A particle in a floor plan of 15 rectangles

· · · A · ·
· · B C D ·
E F G H I ·
J K L M N O

The columns are 3, 1, 2, 2, 3 and 1 wide, and the rows, from the top, 3, 4, 4 and 2 high. Bound the lowest eigenvalue λ of the continuum −∇² in the lettered region, with ψ = 0 on its walls. How much does λ rise when one rectangle is removed?

Bounds, including those on each rise, are rounded outwards (lower ones down, upper ones up). Gaps and rises come from the printed bounds.

Enlarging the region lowers λ, so the enclosing 12×13 box gives λ ≥ π²(1/144 + 1/169) ≥ 0.1269. Rounding it into a disc of the same area 102 also lowers it (Faber–Krahn), so λ ≥ 2.4048²π/102 ≥ 0.1781. Along a wall-to-wall chord of length ℓ, the kinetic energy is at least π²/ℓ² per unit probability. Summed over the axis-parallel chords through a point, 1/ℓ² is 1/169 + 1/144 = 313/24336 in M; 1/169 + 1/121 = 290/20449 in H; 1/144 + 1/100 = 61/3600 in L and N; 1/121 + 1/100 = 221/12100 in G and I; 1/169 + 1/49 = 218/8281 in C; 1/100 + 1/49 = 149/4900 in B and D; and no less in A, E, F, J, K and O. So λ ≥ 313π²/24336 ≥ 0.1269.

The inscribed 7×10 rectangle BCDGHILMN gives λ ≤ 149π²/4900 ≤ 0.3002. A better trial state mixes the normalized ground states of two rectangles, each extended by zero: u₁ on BCDGHILMN (7×10, level 0.3002) and u₂ on EFGHIJKLMN (11×6, level 0.3558). Where they overlap, (∫uᵢuⱼ, ∫∇uᵢ·∇uⱼ) is (0.568, 0.103) for u₁u₂. These are rounded to the safe side, and ψ = 5u₁ + 3u₂ has ∫ψ² ≥ 51.04 and ∫|∇ψ|² ≤ 13.7972, so λ ≤ 0.2704.

Hersch's method gives each shared edge its own number p, and adds p∫ψ² over that edge to the energy on one side and −p∫ψ² on the other, which changes nothing in total. Each rectangle then separates into intervals with these Robin coefficients at their ends (∞ at walls), and λ is at least the lowest rectangle's level. The table gives each interval's two coefficients and its ground state, with rounded constants and coordinates measured within the rectangle, and adds up the exact levels, each rounded down.

rectangle | x ends: ground state | y ends: ground state | level ≥
A | (∞, ∞): sin(πx/2) | (−1.49, ∞): sinh(1.49(3−y)) | 2.467 − 2.219 = 0.248
B | (∞, −0.25): sin(0.583x) | (−0.37, ∞): sinh(0.315(4−y)) | 0.339 − 0.100 = 0.239
C | (0.25, 0.18): cos(0.447x − 0.51) | (−0.16, 1.49): sin(0.182(4−y) + 0.12) | 0.199 + 0.033 = 0.232
D | (−0.18, ∞): sin(0.374(3−x)) | (−0.11, ∞): sin(0.307(4−y)) | 0.139 + 0.093 = 0.232
E | (∞, −0.38): sinh(0.219x) | (0.34, ∞): sin(0.534(4−y)) | −0.048 + 0.285 = 0.237
F | (0.38, −0.33): sinh(0.272x + 0.90) | (0.43, ∞): sin(0.557(4−y)) | −0.075 + 0.310 = 0.235
G | (0.33, −0.08): cos(0.290x − 0.85) | (0.37, 0.37): cos(0.384y − 0.77) | 0.084 + 0.147 = 0.231
H | (0.08, 0.18): cos(0.350x − 0.22) | (0.41, 0.16): cos(0.334y − 0.89) | 0.122 + 0.111 = 0.233
I | (−0.18, ∞): sin(0.374(3−x)) | (0.37, 0.11): cos(0.306y − 0.88) | 0.139 + 0.093 = 0.232
J | (∞, −0.32): sin(0.115x) | (∞, −0.34): sin(0.475y) | 0.013 + 0.225 = 0.238
K | (0.32, −0.13): cos(0.373x − 0.71) | (∞, −0.43): sin(0.320y) | 0.139 + 0.102 = 0.241
L | (0.13, −0.02): cos(0.221x − 0.53) | (∞, −0.37): sin(0.430y) | 0.048 + 0.185 = 0.233
M | (0.02, 0.21): cos(0.321x − 0.062) | (∞, −0.41): sin(0.361y) | 0.102 + 0.130 = 0.232
N | (−0.21, 1.65): sin(0.232(3−x) + 0.14) | (∞, −0.37): sin(0.430y) | 0.053 + 0.185 = 0.238
O | (−1.65, ∞): sinh(1.49(1−x)) | (∞, ∞): sin(πy/2) | −2.223 + 2.467 = 0.244

Hence λ ≥ 0.231, set by G. Subdividing tightens this. Each row below uses the optimal p on its grid for the lower bound, and Rayleigh–Ritz with piecewise biquadratic functions for the upper one. Graded parts grow as 1:3:5:… from both ends.

parts per side | numbers p | functions | lower | upper | gap/upper | time
1 | 20 | 41 | 0.233 | 0.248 | 6.0% | 9 ms
2 equal | 100 | 201 | 0.2386 | 0.2457 | 2.9% | 20 ms
4 equal | 440 | 881 | 0.2417 | 0.2451 | 1.4% | 40 ms
8 equal | 1840 | 3681 | 0.2433 | 0.2449 | 0.65% | 0.2 s
8 graded | 1840 | 3681 | 0.24394 | 0.24469 | 0.31% | 0.2 s
16 graded | 7520 | 15041 | 0.24445 | 0.24467 | 0.090% | 0.7 s

The certificate's 0.231 closes 79% of the gap between Faber–Krahn's 0.1781 and the upper bound 0.24467.

Removing a rectangle can only raise λ. The same method encloses the new level, here for seven of the rectangles, favouring the well-occupied ones, beside the (uncertified) probability that each held before. Rises are measured from [0.24445, 0.24467].

removed | probability | lower | upper | rise
C, which cuts off A | 11% | 0.3385 | 0.3391 | 38% to 39%
F | 4.1% | 0.2949 | 0.2951 | 20% to 21%
G | 20% | 0.4431 | 0.4441 | 81% to 82%
H | 29% | 0.5365 | 0.5370 | 119% to 120%
I | 15% | 0.3819 | 0.3827 | 56% to 57%
L | 2.5% | 0.2938 | 0.2945 | 20% to 21%
M | 2.8% | 0.3043 | 0.3053 | 24% to 25%